Raising a lower bound one operator at a time: 4 electrons in 6 orbitals of CrFH₅, in a state of higher spin

CrFH₅, octahedral at the metal. Its heavy atoms lie along z. Bond lengths in Å: Cr–H4, Cr–H5, Cr–H6, Cr–H7 1.65. We keep 4 electrons in 6 localized RHF/def2-SVP orbitals, and freeze the other 34. Filled in the mean field: 1 = s(H4) − s(H5), 2 = s(H6) − s(H7). Empty: 3 = dyz(Cr), 4 = dxz(Cr), 5 = dx²−y²(Cr), 6 = dxy(Cr) − s(H4) − s(H5) + s(H6) + s(H7).

Let a_p and b_p remove an up and a down electron from orbital p, and E_pq = a_p†a_q + b_p†b_q. Then H = Σ h_pq E_pq + ½ Σ (pq|rs) (E_pq E_rs − δ_qr E_ps) is defined by these rounded integrals, with h_pq = h_qp and (pq|rs) = (qp|rs) = (rs|pq). Any others are set to zero. That can drop small repulsion integrals. With that and the rounding, this H is only a model of the active space. Energies are in millihartree.
h11 = −1328, h22 = −1328, h33 = −1293, h44 = −1293, h55 = −1350, h66 = −1067, h12 = −44, h13 = 16, h14 = 21, h15 = 11, h16 = 50, h23 = 16, h24 = −21, h25 = 11, h26 = −50, h35 = −2, h46 = 20
(11|11) = 390, (11|22) = 250, (11|33) = 323, (11|44) = 324, (11|55) = 337, (11|66) = 317, (22|22) = 390, (22|33) = 323, (22|44) = 324, (22|55) = 337, (22|66) = 317, (33|33) = 685, (33|44) = 635, (33|55) = 657, (33|66) = 382, (44|44) = 685, (44|55) = 657, (44|66) = 382, (55|55) = 738, (55|66) = 402, (66|66) = 358
(12|12) = 15, (13|13) = 10, (14|14) = 11, (15|15) = 8, (16|16) = 76, (23|23) = 10, (24|24) = 11, (25|25) = 8, (26|26) = 76, (34|34) = 25, (35|35) = 26, (36|36) = 11, (45|45) = 26, (46|46) = 11, (56|56) = 4
(11|12) = 11, (11|13) = 4, (11|16) = −59, (11|23) = −10, (11|24) = 11, (11|25) = −9, (11|26) = −14, (11|34) = 11, (11|36) = −8, (11|46) = −8, (22|12) = 11, (22|13) = −10, (22|14) = −11, (22|15) = −9, (22|16) = 14, (22|23) = 4, (22|26) = 59, (22|34) = −11, (22|36) = 8, (22|46) = −8, (33|12) = 4, (33|13) = −41, (33|14) = −41, (33|16) = 6, (33|23) = −41, (33|24) = 41, (33|26) = −6, (44|13) = −36, (44|14) = −47, (44|16) = 6, (44|23) = −36, (44|24) = 47, (44|26) = −6, (55|13) = −38, (55|14) = −43, (55|16) = 7, (55|23) = −38, (55|24) = 43, (55|26) = −7, (66|13) = −6, (66|14) = −7, (66|23) = −6, (66|24) = 7
(12|15) = −5, (12|16) = −19, (12|25) = −5, (12|26) = 19, (12|46) = −6, (13|14) = 9, (13|16) = −6, (13|23) = 5, (13|24) = −5, (14|16) = −5, (14|23) = 5, (14|24) = −6, (15|26) = −8, (16|25) = 8, (16|26) = −5, (16|36) = 11, (16|46) = 12, (23|24) = −9, (23|26) = 6, (24|26) = −5, (26|36) = 11, (26|46) = −12, (35|46) = −5, (36|45) = 5

Here we take a higher spin than the mean field has, and keep the same orbitals and geometry.

E₀ is the lowest energy of this finite-basis H for N↑ = 3 up and N↓ = 1 down electrons. Write u_p = a_p†a_p and d_p = b_p†b_p for the occupations. ⟨H⟩ is linear in the moments, the expectation values of normal-ordered products, which make up the reduced density matrices (RDMs). As H is real, we can take the state to be real, so that a product and its adjoint have the same moment. Minimizing ⟨H⟩ over all values of the moments that meet a chosen set of necessary conditions is a semidefinite program, and gives a lower bound (the variational 2-RDM method, or bootstrap).

The N-representability conditions that we impose are:
- Sum rules: ⟨(N↑ − 3)X⟩ = ⟨(N↓ − 1)X⟩ = 0, where X is 1, a_p†a_q or b_p†b_q.
- Box bounds: a product of occupations has a moment between 0 and 1, and any other moment is within ±0.5.
- ⟨A†A⟩ ≥ 0 for each single operator A that is a product of one or two creators or annihilators.
- The square O†O has ⟨O†O⟩ ≥ 0 for every real combination O of the operators in a chosen basis, so that their moment matrix ⟨A†B⟩ is positive semidefinite. It has a block for each way of changing N↑ and N↓: a†a (with b†b and 1), a†b, b†a, aa, ba, bb, a†a†, a†b†, b†b†, a, b, a† and b†. Complete blocks give the P (pair), Q (hole pair) and G (particle–hole) conditions.

This H is small enough to diagonalize, so we do that first. To make a trial state, we take the main kets of the exact lowest state, and optimize and round their amplitudes. This trial state, which we don't normalize, gives an upper bound. In its kets, pq creates the singlet pair a_p†b_q† + a_q†b_p†, pp creates a_p†b_p†, and a lone p creates a_p†.
ψ = 100|11 2 5⟩ − 100|22 1 5⟩ + 11|66 1 5⟩ − 11|66 2 5⟩ + 10|12 5 6⟩ − 9|11 4 5⟩ − 9|11 5 6⟩ − 9|12 4 5⟩ − 9|22 4 5⟩ − 9|22 5 6⟩ + 8|11 3 5⟩ − 8|22 3 5⟩ + 7|13 2 5⟩ − 7|23 1 5⟩ + 4|11 2 3⟩ − 4|22 1 3⟩ − 2|14 5 6⟩ + 2|24 5 6⟩ + 2|66 4 5⟩ + |12 3 4⟩ + |12 3 6⟩ − |13 4 5⟩ − |23 4 5⟩
Its energy is U ≈ −3517.153, and its correlation energy, counted from the determinant of its most occupied natural orbitals, is 15.0. The orbitals hold 1.46, 1.46, 0.02, 0.02, 1.00 and 0.04 electrons. By the gap we mean U minus the lower bound, and by a gain or loss a rise or fall of the lower bound. We also solve with complete blocks beforehand, and use that bound and E₀ to judge our progress and decide when to stop.

We start with the operators that come nearest to annihilating ψ, those whose ⟨A†A⟩ in ψ is under 0.2 times its average over all states with this number and spin:
Block a†a: all but the constant, u1, u2, a3†a1, a3†a2, a3†a5, a4†a1, a4†a2, a4†a5, u5, a6†a1, a6†a2, a6†a5, d1, b1†b2, b2†b1, d2, b3†b1, b3†b2, b4†b1, b4†b2, b5†b1, b5†b2, b6†b1 and b6†b2
Block a†b: all but a3†b1, a3†b2, a4†b1, a4†b2, a6†b1 and a6†b2
Block b†a: b1†a3, b1†a4, b1†a6, b2†a3, b2†a4, b2†a6, b3†a3, b3†a4, b3†a6, b4†a3, b4†a4, b4†a6, b5†a3, b5†a4, b5†a6, b6†a3, b6†a4, b6†a6
Block aa: all but a2a1, a5a1 and a5a2
Block ba: all but b1a1, b2a1, b1a2, b2a2, b1a5 and b2a5
Block a†a†: all but a3†a4†, a3†a6† and a4†a6†
Block a†b†: a1†b1†, a1†b2†, a1†b3†, a1†b4†, a1†b5†, a1†b6†, a2†b1†, a2†b2†, a2†b3†, a2†b4†, a2†b5†, a2†b6†, a5†b1†, a5†b2†, a5†b3†, a5†b4†, a5†b5†, a5†b6†
Block b†b†: b1†b2†
Block a: a3, a4, a6
Block b: all but b1 and b2
Block a†: a1†, a2†, a5†
The bound is then −4413.

At each step we look for single operators or small groups that would rule out the current minimizer, and shortlist them, mainly by cheap estimates that use ψ. We try each candidate by solving again, and keep the one that raises the bound most per operator. Those that we show or work through are picked afterwards: the winner, and a sample that favours large gains and violations. Choices are made before rounding, and ties or very near ties are broken arbitrarily. Gains, losses and computed bounds follow from the rounded gaps, so a very small gain or loss shows as zero. Moments, matrix entries, weights and other diagnostics are each rounded from unrounded values, so they can disagree in the last digits, or show as zero when small. Numbers are computed in floating point unless they are called proved. Proved bounds are rounded outwards, and the windows between them come from the printed numbers, as do percentages. By the minimizer we mean the optimal moments, taken near their analytic centre if they aren't unique.

In tables, O combines the new operators, and perhaps some already in the basis, so that its square has a negative average at the minimizer.

Steps 1 and 2, showing only what we keep:
step | gap | add | O | ⟨O†O⟩ | in ψ | gain
1 | 896 | a6†b1 | a6†b1 − 0.8 a6†b3 − 0.8 a6†b4 + 0.8 a6†b6 | −1.9 | 0.38 | 256
2 | 640 | a6†b2 | a6†b2 − 0.6 a2†b3 + 0.6 a2†b4 − 0.6 a2†b6 | −1.8 | 0.41 | 293

The dual solution is a certificate: it writes ⟨H⟩ as the bound plus nonnegative terms, such as weighted squares. A term's slack is its value in ψ, so the slacks add up to the gap and show where the bound, or ψ, falls short. In a tight certificate, an operator's square can therefore have a large weight only if the operator nearly annihilates ψ. A certificate's split into squares isn't unique, so squares that we quote in different places can come from different splits.

Step 3. The gap is 347. We try 30 candidates, and show 6.
Terms with most slack, taking at most one from each block: 60(0.5 − ⟨a1†a4⟩) has 25; 60(0.5 + ⟨a2†a4⟩) has 25; 51(0.5 − ⟨a1†a3⟩) has 22.
The off-diagonal moments that lower the minimizer's energy most, relative to ψ, are ⟨u5a1†a4⟩ = 0.5 (0.09 in ψ; coefficient −86 in ⟨H⟩, counting every term with this moment), ⟨u5a2†a4⟩ = −0.5 (−0.09 in ψ; coefficient 86 in ⟨H⟩) and ⟨u5a1†a3⟩ = 0.5 (0.07 in ψ; coefficient −76 in ⟨H⟩).
add | O | ⟨O†O⟩ | in ψ | gain
1 | a1†a4 − a2†a4 − 0.7 | −0.88 | 0.27 | 96
a3†a2 | a3†a2 + 0.7 b1†b4 − 0.7 b2†b4 + 0.7 b2†b6 | −1.7 | 1.0 | 80
b2a2 | b2a2 + b3a3 + b4a4 | −1.5 | 0.48 | 50
b2b1, b6b5 | b2b1 − b6b5 | −1.0 | 0 | 16
a3†a4† | a1†a2† − a3†a4† | −1.0 | 1.0 | 103
a4†b4† | a1†b1† − a2†b1† + a4†b4† | −1.4 | 1.0 | 83
We keep a3†a4†, which puts a pair into dyz(Cr) and dxz(Cr). The new certificate has a3†a4† in the square of a1†a3† − a2†a3† − 0.85 a1†a4† − 0.84 a3†a4† + 0.3 a1†a2† + …, with weight 39, and its cross terms with a3†a4† supply all of the coefficient −20 of ⟨a1†a2†a4a3⟩ in ⟨H⟩.

Step 4. The gap is 243.8. We try 31 candidates, and show 12.
Slack in each block or other part of the certificate, leaving out any that rounds to zero: box bounds 214, a†a 5, a†b 8, aa 3, ba 1, a†a† 13.
Terms with most slack: 32(0.5 − ⟨b1†b2†b6b5⟩) has 16; 28(0.5 − ⟨d2a1†a3⟩) has 13.
(a) The minimizer has ⟨a1†b1†b3a3⟩ = −0.5 (0.00 in ψ; coefficient 20 in ⟨H⟩), ⟨a1†b1†b4a4⟩ = −0.5 (0.00 in ψ; coefficient 22 in ⟨H⟩), ⟨u1d1⟩ = 0.43, ⟨u3d3⟩ = 0.00, ⟨u4d4⟩ = 0.00 and ⟨a3†b3†b4a4⟩ = 0. For O = b1a1 + b3a3 + b4a4,
⟨O†O⟩ = ⟨u1d1⟩ + ⟨u3d3⟩ + ⟨u4d4⟩ + 2⟨a1†b1†b3a3⟩ + 2⟨a1†b1†b4a4⟩ + 2⟨a3†b3†b4a4⟩ = 0.43 + 0.00 + 0.00 − 1.00 − 1.00 + 0.00 = −1.57, against 0.48 in ψ.
Adding b1a1 would constrain ⟨a1†b1†b4a4⟩, ⟨a1†b1†b3a3⟩, ⟨a1†b1†b3a4⟩, ⟨a1†b1†b4a3⟩ and 2 more, whose box-bound terms have slack 11 + 10 + 9 + 9 + 11 = 50. It gains 63.3.
(b) The minimizer has ⟨b1†b2†b4b3⟩ = 0.5 (0.00 in ψ; coefficient −20 in ⟨H⟩), ⟨a1†b2†b4a4⟩ = 0.5 (0.00 in ψ; coefficient −12 in ⟨H⟩), ⟨u4⟩ = 0.13, ⟨d2⟩ = 0.47, ⟨d3⟩ = 0.02, ⟨u1u4⟩ = 0.08, ⟨d1d3⟩ = 0, ⟨d2d4⟩ = 0 and ⟨a1†b3†b1a4⟩ = 0.00. For O = b1†b3 − b4†b2 + 0.9 a1†a4,
⟨O†O⟩ = [⟨d3⟩ − ⟨d1d3⟩] + [⟨d2⟩ − ⟨d2d4⟩] + 0.81[⟨u4⟩ − ⟨u1u4⟩] − 2⟨b1†b2†b4b3⟩ + 1.8⟨a1†b3†b1a4⟩ − 1.8⟨a1†b2†b4a4⟩ = 0.02 + 0.47 + 0.04 − 1.00 + 0.00 − 0.90 = −1.37, against 0.52 in ψ.
Adding b4†b2 would constrain ⟨a2†b2†b4a4⟩, ⟨b1†b2†b4b3⟩, ⟨a2†b2†b4a3⟩, ⟨a1†b2†b4a4⟩ and ⟨a1†b2†b4a3⟩, whose box-bound terms have slack 11 + 10 + 9 + 6 + 5 = 41. It gains 35.5.
Gains from other candidates: a3†a1 → 35.4; a4†a1 → 34.6; d1 → 39.2; b3†b1, b4†b1 and b4†b2 → 93.2; a3†b1 → 52.9; a3†b2 → 52.9; a4†b2 → 51.7; b1a2 → 36.5; b2a2 → 63.3; a4†b4† → 32.4.
We keep b1a1, which takes a pair from s(H4) − s(H5). The new certificate has b1a1 in the square of b6a6 − 0.7 b6a2 + 0.55 b1a1 + 0.43 b4a4 + …, with weight 46, and its cross terms with b1a1 supply all of the coefficient 22 of ⟨a1†b1†b4a4⟩ in ⟨H⟩.

Step 5. The gap is 180.5. We try 30 candidates, and show 12.
Terms with most slack: the square of a1†a3† − 0.95 a1†a4† − 0.82 a3†a4† − 0.74 a2†a3† + … with weight 54 has 17; 32(0.5 − ⟨b1†b2†b6b5⟩) has 16; 28(0.5 − ⟨d1a2†a3⟩) has 13.
(a) The minimizer has ⟨a2†b2†b4a3⟩ = 0.5 (0.00 in ψ; coefficient −18 in ⟨H⟩) and ⟨a2†b1†b4a3⟩ = −0.5 (0.00 in ψ; coefficient 10 in ⟨H⟩). For A = a2†a3, B = b4†b2, C = b4†b1 and D = b3†b2,
⟨A†A⟩ = ⟨u3⟩ − ⟨u2u3⟩ = 0.05
⟨A†B⟩ = ⟨a2†b2†b4a3⟩ = 0.5, ⟨B†B⟩ = ⟨d2⟩ − ⟨d2d4⟩ = 0.41
⟨A†C⟩ = ⟨a2†b1†b4a3⟩ = −0.5, ⟨B†C⟩ = ⟨b1†b2⟩ − ⟨d4b1†b2⟩ = 0.33, ⟨C†C⟩ = ⟨d1⟩ − ⟨d1d4⟩ = 0.55
⟨A†D⟩ = ⟨a2†b2†b3a3⟩ = −0.5, ⟨B†D⟩ = −⟨d2b3†b4⟩ = 0.00, ⟨C†D⟩ = −⟨b1†b3†b4b2⟩ = 0.00, ⟨D†D⟩ = ⟨d2⟩ − ⟨d2d3⟩ = 0.41
So O = A − 0.6B + 0.5C + 0.4D has ⟨O†O⟩ = −1.3, against 0.10 in ψ.
Adding b3†b2, b4†b1 and b4†b2 would constrain ⟨a2†b2†b4a4⟩, ⟨a2†b2†b3a3⟩, ⟨b1†b2†b4b3⟩, ⟨a2†b2†b3a4⟩ and 7 more, whose box-bound terms have slack 11 + 10 + 10 + 9 + 41 = 81. They gain 74.3, and separately they gain 34.8, 19.7 and 35.9.
(b) The minimizer has ⟨a2†b2†b3a3⟩ = −0.5 (0.00 in ψ; coefficient 20 in ⟨H⟩), ⟨a2†b2†b4a3⟩ = 0.5 (0.00 in ψ; coefficient −18 in ⟨H⟩), ⟨u2d2⟩ = 0.35, ⟨u3d3⟩ = 0.00, ⟨u3d4⟩ = 0.00 and ⟨u3b3†b4⟩ = 0.00. For O = b2a2 + 0.9 b3a3 − 0.9 b4a3,
⟨O†O⟩ = ⟨u2d2⟩ + 0.81⟨u3d3⟩ + 0.81⟨u3d4⟩ + 1.8⟨a2†b2†b3a3⟩ − 1.8⟨a2†b2†b4a3⟩ − 1.62⟨u3b3†b4⟩ = 0.35 + 0.00 + 0.00 − 0.90 − 0.90 + 0.00 = −1.45, against 0.48 in ψ.
Adding b2a2 would constrain ⟨a2†b2†b4a4⟩, ⟨a2†b2†b3a3⟩, ⟨a2†b2†b3a4⟩, ⟨a2†b2†b4a3⟩ and 2 more, whose box-bound terms have slack 11 + 10 + 9 + 9 + 11 = 50. It gains 63.8.
Gains from other candidates: b3†b1 → 19.4; b4†b2 → 35.9; b5†b2 → 14.2; a3†b1 → 23.5; a3†b2 → 44.4; a4†b2 → 43.9; b1a2 → 37.4; a3†b3† → 18.3; a4†b4† → 22.6; b3†b4† and b5†b6† → 16.9.
We keep b2a2, which takes a pair from s(H6) − s(H7).

Step 6. The gap is 116.7. We try 29 candidates, and show 11.
Slack by part: box bounds 68, a†a 5, a†b 8, aa 3, ba 10, a†a† 23.
Terms with most slack: the square of a1†a3† − a2†a3† − 0.99 a3†a4† − 0.95 a1†a4† + … with weight 44 has 22; 32(0.5 − ⟨b1†b2†b6b5⟩) has 16.
(a) The minimizer has ⟨a2†b1†b3a4⟩ = 0.5 (0.00 in ψ; coefficient −10 in ⟨H⟩), ⟨d1⟩ = 0.48, ⟨d3⟩ = 0.01, ⟨u2d3⟩ = 0.01 and ⟨u4d1⟩ = 0.06. For O = a2†b3 + 0.7 a4†b1,
⟨O†O⟩ = [⟨d3⟩ − ⟨u2d3⟩] + 0.49[⟨d1⟩ − ⟨u4d1⟩] − 1.4⟨a2†b1†b3a4⟩ = 0.00 + 0.21 − 0.70 = −0.49, against 0.24 in ψ.
Adding a4†b1 would constrain ⟨a2†b1†b4a4⟩ and ⟨a2†b1†b3a4⟩, whose box-bound terms have slack 6 + 5 = 11. It gains 15.1.
(b) The minimizer has ⟨a1†b2†b3a3⟩ = −0.5 (0.00 in ψ; coefficient 10 in ⟨H⟩), ⟨a1†b2†b4a4⟩ = 0.5 (0.00 in ψ; coefficient −12 in ⟨H⟩), ⟨u1d2⟩ = 0.45, ⟨u3d3⟩ = 0.00, ⟨u4d4⟩ = 0.00 and ⟨a3†b3†b4a4⟩ = 0.00. For O = b2a1 + b3a3 − b4a4,
⟨O†O⟩ = ⟨u1d2⟩ + ⟨u3d3⟩ + ⟨u4d4⟩ + 2⟨a1†b2†b3a3⟩ − 2⟨a1†b2†b4a4⟩ − 2⟨a3†b3†b4a4⟩ = 0.45 + 0.00 + 0.00 − 1.00 − 1.00 + 0.00 = −1.55, against 0.48 in ψ.
Adding b2a1 would constrain ⟨a1†b2†b4a4⟩, ⟨a1†b2†b3a4⟩, ⟨a1†b2†b3a3⟩ and ⟨a1†b2†b4a3⟩, whose box-bound terms have slack 6 + 5 + 5 + 5 = 21. It gains 26.4.
Gains from other candidates: a3†a1 → 12.1; a4†a1 → 13.0; b3†b1 → 19.4; b4†b2 → 20.0; b5†b2 → 13.7; b4†a2 → 7.7; b1a2 → 26.4; b2b1 and b6b5 → 16.0; a4†b4† → 12.7.
We keep b2a1, which takes a pair from s(H4) − s(H5) and s(H6) − s(H7). The operator b2a1 − b1a1 takes an electron from the combination of orbitals φ2 − φ1 (where φ_p is orbital p), which holds only 0.017 down electrons. So its square averages to only 0.017 in ψ, against 0.48 for b2a1 alone. The new certificate has b2a1 in the square of b6a2 + 0.97 b3a2 + 0.86 b2a1 + 0.84 b4a1 + …, with weight 21.

Step 7. The gap is 90.3. We try 29 candidates, and show 8.
Off the diagonal, the energy is lowered most by ⟨b1†b2†b6b5⟩ = 0.5 (0.00 in ψ; coefficient −32 in ⟨H⟩), ⟨u5a2†a3⟩ = 0.22 (0.07 in ψ; coefficient −76 in ⟨H⟩), ⟨u5a1†a4⟩ = 0.21 (0.09 in ψ; coefficient −86 in ⟨H⟩) and ⟨u5a2†a4⟩ = −0.21 (−0.09 in ψ; coefficient 86 in ⟨H⟩).
The minimizer has ⟨b1†b2†b6b5⟩ = 0.5 (0.00 in ψ; coefficient −32 in ⟨H⟩), ⟨d1d2⟩ = 0 and ⟨d5d6⟩ = 0. For O = b2b1 − b6b5,
⟨O†O⟩ = ⟨d1d2⟩ + ⟨d5d6⟩ − 2⟨b1†b2†b6b5⟩ = 0.00 + 0.00 − 1.00 = −1.00, against 0 in ψ.
Adding b2b1 and b6b5 would constrain ⟨b1†b2†b6b5⟩, whose box-bound term has slack 16. They gain 16.0.
Other candidates:
add | O | ⟨O†O⟩ | in ψ | gain
b4†b1 | b4†b1 + 0.9 a2†a3 + 0.9 b2†b3 | −1.4 | 0.51 | 20.2
a4†b1 | a2†b3 + 0.7 a4†b1 | −0.55 | 0.24 | 15.6
b1a2 | b1a2 + 0.9 b3a3 − 0.9 b4a4 | −1.5 | 0.48 | 26.6
a4†b4† | a2†b1† − 0.5 a4†b4† | −0.21 | 0.26 | 6.2
b3†b4† | b1†b2† − 0.4 b3†b4† | −0.20 | 0.18 | 5.6
b3†b4†, b5†b6† | b1†b2† − 0.4 b3†b4† − 0.4 b5†b6† | −0.44 | 0.34 | 17.2
b5†b6† | b1†b2† − 0.4 b5†b6† | −0.20 | 0.18 | 8.7
We keep b1a2, which takes a pair from s(H4) − s(H5) and s(H6) − s(H7).

Step 8. The gap is 63.7. We try 29 candidates, and show 7.
Slack by part: box bounds 26, a†a 4, a†b 4, aa 3, ba 9, a†a† 18.
Off the diagonal, the energy is lowered most by ⟨b1†b2†b6b5⟩ = 0.5 (0.00 in ψ; coefficient −32 in ⟨H⟩), ⟨b1†b2†b4b3⟩ = 0.5 (0.00 in ψ; coefficient −20 in ⟨H⟩) and ⟨u5a1†a3⟩ = 0.20 (0.07 in ψ; coefficient −76 in ⟨H⟩).
add | O | ⟨O†O⟩ | in ψ | gain
b5†b1 | b2†b6 − 0.6 b5†b1 | −0.41 | 0.19 | 13.6
b5†b2 | b1†b6 + 0.6 b5†b2 | −0.41 | 0.19 | 13.6
b6†b1 | b2†b5 + 0.6 b6†b1 | −0.43 | 0.18 | 15.7
b6†b2 | b1†b5 − 0.6 b6†b2 | −0.43 | 0.18 | 15.7
a4†a6† | a1†a6† − a2†a6† + 0.5 a4†a6† | −0.23 | 0.10 | 9.2
b3†b4† | b1†b2† − 0.4 b3†b4† | −0.20 | 0.18 | 5.5
b3†b4†, b5†b6† | b1†b2† − 0.4 b3†b4† − 0.4 b5†b6† | −0.44 | 0.34 | 16.9
We keep b6†b1.

If a square averages to −v at the minimizer, forcing it up to zero should raise the bound by about kv²/2, where k is its stiffness. A new operator often gains more than that, since it allows other squares too. One extra solve gives the stiffness of every square: 1/k = gᵀ(∇²Φ)⁻¹g, where g is the gradient of that average with respect to the independent moments, and Φ = −μ Σ log det is the interior-point solver's barrier, summed over the blocks and scalar inequalities, at the central path's point with μ = gap/200. These estimates can be a poor guide, so we leave them out at steps where box bounds account for much of the gap, and out of a step's table, or its set of worked examples, if that has an estimate far above the gap.

Step 9. The gap is 48.0. We try 29 candidates, and show 13.
(a) The minimizer has ⟨u6⟩ = 0.14 (0.03 in ψ) and ⟨a1†a3⟩ = 0.17 (0.07 in ψ; coefficient 32 in ⟨H⟩). For A = a1†a6†, B = a2†a6† and C = a3†a6†,
⟨A†A⟩ = 1 − ⟨u1⟩ − ⟨u6⟩ + ⟨u1u6⟩ = 0.00
⟨A†B⟩ = −⟨a1†a2⟩ + ⟨u6a1†a2⟩ = 0.00, ⟨B†B⟩ = 1 − ⟨u2⟩ − ⟨u6⟩ + ⟨u2u6⟩ = 0.00
⟨A†C⟩ = −⟨a1†a3⟩ + ⟨u6a1†a3⟩ = −0.21, ⟨B†C⟩ = −⟨a2†a3⟩ + ⟨u6a2†a3⟩ = −0.21, ⟨C†C⟩ = 1 − ⟨u3⟩ − ⟨u6⟩ + ⟨u3u6⟩ = 0.66
So O = A + B + 0.5C has ⟨O†O⟩ = −0.26, against 0.12 in ψ.
Adding a3†a6† would give the enlarged matrix the lowest eigenvalue −0.11, whose eigenvector's square has stiffness 510, which suggests a gain of 3.1. It gains 11.2.
(b) The minimizer has ⟨b1†b2†b4b3⟩ = 0.5 (0.00 in ψ; coefficient −20 in ⟨H⟩), ⟨d1⟩ = 0.49, ⟨d3⟩ = 0.02, ⟨d1d4⟩ = 0 and ⟨d2d3⟩ = 0. For O = b2†b3 + 0.6 b4†b1,
⟨O†O⟩ = [⟨d3⟩ − ⟨d2d3⟩] + 0.36[⟨d1⟩ − ⟨d1d4⟩] − 1.2⟨b1†b2†b4b3⟩ = 0.02 + 0.18 − 0.60 = −0.40, against 0.19 in ψ.
Adding b4†b1 would give eigenvalue −0.30 and stiffness 1200, so we expect 54, except that a gain can't exceed the gap. It gains 9.4.
Gains from other candidates: u1 → 2.1; a3†a5 → 5.3; d1 → 9.3; b3†b1 → 9.9; b3†b2 → 9.9; b4†b2 → 9.4; a3†b2 → 7.0; a4†b1 → 5.3; a5a1 → 9.1; b2b1 and b4b3 → 10.0; b3†b4† → 5.4.
We keep a3†a6†.

Step 10. The gap is 36.8. We try 29 candidates, and show 12.
Slack by part: box bounds 10.0, a†a 3.2, a†b 4.0, aa 1.9, ba 7.9, a†a† 9.8.
Terms with most slack: 20(0.5 − ⟨b1†b2†b4b3⟩) has 10; the square of a2†a3† − 0.99 a1†a3† + 0.47 a3†a4† − 0.16 a1†a6† + … with weight 81 has 6; the square of b3a1 − 0.99 b3a2 − 0.95 b3a4 + 0.61 b2a3 + … with weight 22 has 5.
(a) The minimizer has ⟨b1†b2†b4b3⟩ = 0.5 (0.00 in ψ; coefficient −20 in ⟨H⟩), ⟨d1⟩ = 0.49, ⟨d4⟩ = 0.00, ⟨d1d3⟩ = 0 and ⟨d2d4⟩ = 0. For O = b2†b4 − 0.6 b3†b1,
⟨O†O⟩ = [⟨d4⟩ − ⟨d2d4⟩] + 0.36[⟨d1⟩ − ⟨d1d3⟩] − 1.2⟨b1†b2†b4b3⟩ = 0.00 + 0.18 − 0.60 = −0.42, against 0.18 in ψ.
Adding b3†b1 gains 9.8.
(b) The minimizer has ⟨d2⟩ = 0.47, ⟨d1d4⟩ = 0 and ⟨d2d3⟩ = 0. For O = b1†b4 + 0.6 b3†b2,
⟨O†O⟩ = [⟨d4⟩ − ⟨d1d4⟩] + 0.36[⟨d2⟩ − ⟨d2d3⟩] − 1.2⟨b1†b2†b4b3⟩ = 0.00 + 0.17 − 0.60 = −0.43, against 0.18 in ψ.
Adding b3†b2 gains 9.8.
(c) The minimizer has ⟨u5⟩ = 0.51 (1.00 in ψ) and ⟨u1u4⟩ = 0.13 (0.01 in ψ). For A = a1†a4, B = a2†a4, C = u5 and D = u3,
⟨A†A⟩ = ⟨u4⟩ − ⟨u1u4⟩ = 0.029
⟨A†B⟩ = −⟨u4a1†a2⟩ = −0.019, ⟨B†B⟩ = ⟨u4⟩ − ⟨u2u4⟩ = 0.030
⟨A†C⟩ = ⟨u5a1†a4⟩ = 0.124, ⟨B†C⟩ = ⟨u5a2†a4⟩ = −0.127, ⟨C†C⟩ = ⟨u5⟩ = 0.51
⟨A†D⟩ = ⟨u3a1†a4⟩ = 0.054, ⟨B†D⟩ = ⟨u3a2†a4⟩ = −0.054, ⟨C†D⟩ = ⟨u3u5⟩ = 0.01, ⟨D†D⟩ = ⟨u3⟩ = 0.37
So O = A − B − 0.5C − 0.3D has ⟨O†O⟩ = −0.055, against 0.11 in ψ.
Adding u5 gains 4.1.
Gains from other candidates: u2 → 2.0; d1 → 9.3; b2†b1 → 2.9; d2 → 9.6; b4†b1 → 9.3; b4†b2 → 9.3; a5a1 and a5a2 → 6.3; b2b1 and b4b3 → 10.0; b3†b4† → 5.9.
We keep b3†b1, which moves an electron from s(H4) − s(H5) to dyz(Cr). To see why d3 and b3†b1 go together, note that d3|13 2 5⟩ = b3†b1|11 2 5⟩ and d3|23 1 5⟩ = −b3†b1|11 2 5⟩. In ψ, |13 2 5⟩, |23 1 5⟩ and |11 2 5⟩ have amplitudes 7, −7 and 100, so they cancel in d3 − 0.14 b3†b1. Its square averages to 0.00030 in ψ, against 0.0092 for d3 alone.

Step 11. The gap is 26.96. We try 30 candidates, and show 10.
Slack by part: a†a 3.4, a†b 4.1, aa 2.0, ba 7.6, a†a† 9.9.
(a) The minimizer has ⟨d2a1†a3⟩ = 0.23 (0.04 in ψ; coefficient −20 in ⟨H⟩), ⟨a2†b2†b1a3⟩ = 0.18 (0.04 in ψ; coefficient 0 in ⟨H⟩), ⟨u3d2⟩ = 0.18 (0.01 in ψ), ⟨d1⟩ = 0.49, ⟨d2⟩ = 0.48, ⟨u1d2⟩ = 0.46, ⟨u2d1⟩ = 0.48 and ⟨a1†b1†b2a2⟩ = 0. For O = a1†b2 + 0.8 a2†b1 + 0.8 a3†b2,
⟨O†O⟩ = [⟨d2⟩ − ⟨u1d2⟩] + 0.64[⟨d1⟩ − ⟨u2d1⟩] + 0.64[⟨d2⟩ − ⟨u3d2⟩] − 1.6⟨a1†b1†b2a2⟩ − 1.6⟨d2a1†a3⟩ − 1.28⟨a2†b2†b1a3⟩ = 0.02 + 0.01 + 0.19 + 0.00 − 0.37 − 0.23 = −0.38, against 0.21 in ψ.
Adding a3†b2 would give eigenvalue −0.22 and stiffness 33, so we expect 0.80. It gains 5.84.
(b) The minimizer has ⟨u1u3⟩ = 0.34 (0.01 in ψ), ⟨u2u3⟩ = 0.34 (0.01 in ψ), ⟨u3⟩ = 0.37, ⟨u3a1†a2⟩ = −0.02 and ⟨d2a2†a3⟩ = −0.14. For O = a1†a3 − 0.7 a2†a3 − 0.6 d2,
⟨O†O⟩ = [⟨u3⟩ − ⟨u1u3⟩] + 0.49[⟨u3⟩ − ⟨u2u3⟩] + 0.36⟨d2⟩ + 1.4⟨u3a1†a2⟩ − 1.2⟨d2a1†a3⟩ + 0.84⟨d2a2†a3⟩ = 0.030 + 0.015 + 0.173 − 0.028 − 0.276 − 0.118 = −0.204, against 0.16 in ψ.
Adding d2 would give eigenvalue −0.20 and stiffness 310, so we expect 6.2. It gains 9.55.
Gains from other candidates: the constant → 3.21; u2 → 1.98; u5 and b2†b1 → 7.63; d1 → 9.44; a3†b1 → 6.00; a4†b2 → 4.51; a4†a6† → 7.31; a3†b1† → 3.16.
We keep d2, which counts the down electrons in s(H6) − s(H7).

Step 12. The gap is 17.41. We try 30 candidates, and show 9.
Slack by part: a†a 3.3, a†b 2.9, aa 1.2, ba 2.9, a†a† 7.1.
Terms with most slack: the square of a2†a3† − 0.78 a1†a3† + 0.37 a3†a4† + 0.29 a2†a4† + … with weight 94 has 3.9; the square of a2†b1 + 0.83 a1†b2 − 0.46 a2†b3 − 0.39 a1†b3 + … with weight 92 has 1.6.
(a) The minimizer has ⟨b1†b2†b4b3⟩ = 0.04 (0.00 in ψ; coefficient −20 in ⟨H⟩). For A = b1†b4, B = b2†b4, C = b3†b1 and D = b3†b2,
⟨A†A⟩ = ⟨d4⟩ − ⟨d1d4⟩ = 0.006
⟨A†B⟩ = −⟨d4b1†b2⟩ = −0.001, ⟨B†B⟩ = ⟨d4⟩ − ⟨d2d4⟩ = 0.006
⟨A†C⟩ = 0, ⟨B†C⟩ = ⟨b1†b2†b4b3⟩ = 0.042, ⟨C†C⟩ = ⟨d1⟩ − ⟨d1d3⟩ = 0.51
⟨A†D⟩ = −⟨b1†b2†b4b3⟩ = −0.042, ⟨B†D⟩ = 0, ⟨C†D⟩ = ⟨b1†b2⟩ − ⟨d3b1†b2⟩ = 0.381, ⟨D†D⟩ = ⟨d2⟩ − ⟨d2d3⟩ = 0.45
So O = A + 0.9B − 0.4C + 0.4D has ⟨O†O⟩ = −0.023, against 0.0062 in ψ.
Adding b3†b2 would give eigenvalue −0.019 and stiffness 530, so we expect 0.10. It gains 0.42.
(b) The minimizer has ⟨u6⟩ = 0.08 (0.03 in ψ) and ⟨a2†a4⟩ = −0.17 (−0.09 in ψ; coefficient −42 in ⟨H⟩). For A = a2†a6†, B = a1†a6† and C = a4†a6†,
⟨A†A⟩ = 1 − ⟨u2⟩ − ⟨u6⟩ + ⟨u2u6⟩ = 0.02
⟨A†B⟩ = −⟨a1†a2⟩ + ⟨u6a1†a2⟩ = 0.013, ⟨B†B⟩ = 1 − ⟨u1⟩ − ⟨u6⟩ + ⟨u1u6⟩ = 0.01
⟨A†C⟩ = −⟨a2†a4⟩ + ⟨u6a2†a4⟩ = 0.19, ⟨B†C⟩ = −⟨a1†a4⟩ + ⟨u6a1†a4⟩ = −0.15, ⟨C†C⟩ = 1 − ⟨u4⟩ − ⟨u6⟩ + ⟨u4u6⟩ = 0.82
So O = A − 0.9B − 0.4C has ⟨O†O⟩ = −0.12, against 0.051 in ψ.
Adding a4†a6† would give eigenvalue −0.068 and stiffness 740, so we expect 1.7. It gains 6.93.
Gains from other candidates: u5 → 5.97; b1†b2 → 1.42; a3†b2 → 1.42; a4†b1 → 5.52; b1a5 and b2a5 → 1.17; b2b1, b4b3 and b6b3 → 0.47; a4†b2† → 2.46.
We keep a4†a6†. Note that a2†a6†|11 4 5⟩ = −a4†a6†|11 2 5⟩. These kets have amplitudes −9 and 100 in ψ, so they cancel in a2†a6† − 0.09 a4†a6†. Its square averages to 0.0054 in ψ, against 0.013 for a2†a6† alone. The new certificate has a4†a6† in the square of a2†a6† − 0.75 a1†a6† − 0.21 a4†a6† + 0.06 a1†a4† + …, with weight 116, and its cross terms with a4†a6† supply 3.0 of the coefficient 12 of ⟨u4a1†a6⟩ in ⟨H⟩.

Steps 13 to 18, showing only what we keep:
step | gap | add | O | ⟨O†O⟩ | in ψ | gain
13 | 10.48 | u5 | a2†a3 − a2†a4 − 0.6 u5 + 0.6 d2 | −0.14 | 0.11 | 4.74
14 | 5.74 | a4†b1 | a2†b1 − 0.7 a1†b2 − 0.2 a4†b1 + 0.2 a6†b1 | −0.024 | 0.0029 | 1.89
15 | 3.85 | a4†b2 | a1†b2 + 0.5 a4†b2 − 0.4 a4†b1 | −0.023 | 0.012 | 1.28
16 | 2.574 | a3†b1 | a1†b2 + a2†b1 + 0.2 a3†b1 | −0.018 | 0.0015 | 0.964
17 | 1.610 | a3†b2 | a3†b1 − a3†b2 − 0.8 a5†b2 | −0.047 | 0.034 | 0.330
18 | 1.280 | b6†b2 | b1†b5 + 0.7 d6 − 0.5 b6†b2 + 0.43 b6†b1 | −0.0061 | 0.0025 | 0.151

With 18 operators added, the bound is −3518.282 and the gap is 1.129. We stop here to keep the program small.

To judge what completing one block would gain, we can add up kv²/2 over the negative eigenvectors that it would have at the last minimizer:
block | lowest eigenvalue | Σ kv²/2 | gain
a†a | −0.010 | 0.20 | 0.562
b†a | −0.00018 | <0.001 | 0.000
aa | −0.0089 | 0.13 | 0.213
ba | −0.0017 | 0.002 | 0.045
bb | −0.014 | 0.083 | 0.179
a†b† | 0 | 0 | 0.000
b†b† | 0.0021 | 0 | 0.000
Completing every block, which gives all of P, Q and G, would leave a gap of 0.448. Adding the T1 and T2 conditions as well, ⟨O†O + OO†⟩ ≥ 0 for every cubic O, would leave 0.298.

The sum-of-squares certificate for the conditions that we chose, rounded to rational numbers and verified in exact arithmetic, proves E₀ ≥ −3518.283. These are some of its main squares:
weight | operator | slack
327 | b6a6 − 0.16 b6a2 + 0.13 b1a1 + 0.12 b2a2 + … | 0.01
235 | a1†a6† + 0.09 a4†a6† + 0.09 a3†a6† + 0.07 a2†a6† + … | 0.05
227 | a2†a6† − 0.09 a4†a6† + 0.08 a3†a6† + 0.04 a1†a2† + … | 0.04
95 | b2a6 + 0.39 b6a2 + 0.17 b2a1 + 0.16 b3a6 + … | 0.01
93 | b1a6 + 0.52 b6a1 + 0.24 b3a1 − 0.2 b1a2 + … | 0.01
60 | a2†a6 − 0.37 b1†b3 − 0.35 b1†b5 + 0.27 a1†a6 + … | 0.05
Note that b6a6|66 2 5⟩ = b1a1|11 2 5⟩. These kets have amplitudes −11 and 100 in ψ, so they cancel in b6a6 + 0.11 b1a1. Its square averages to 0.0058 in ψ, against 0.011 for b6a6 alone.

With the trial state, we have proved −3518.283 ≤ E₀ ≤ −3517.153, a window of 1.130, or 7.5% of ψ's correlation energy. Our earlier diagonalization gave E₀ ≈ −3517.451, so the lower bound is off by 0.832 and the upper by 0.298.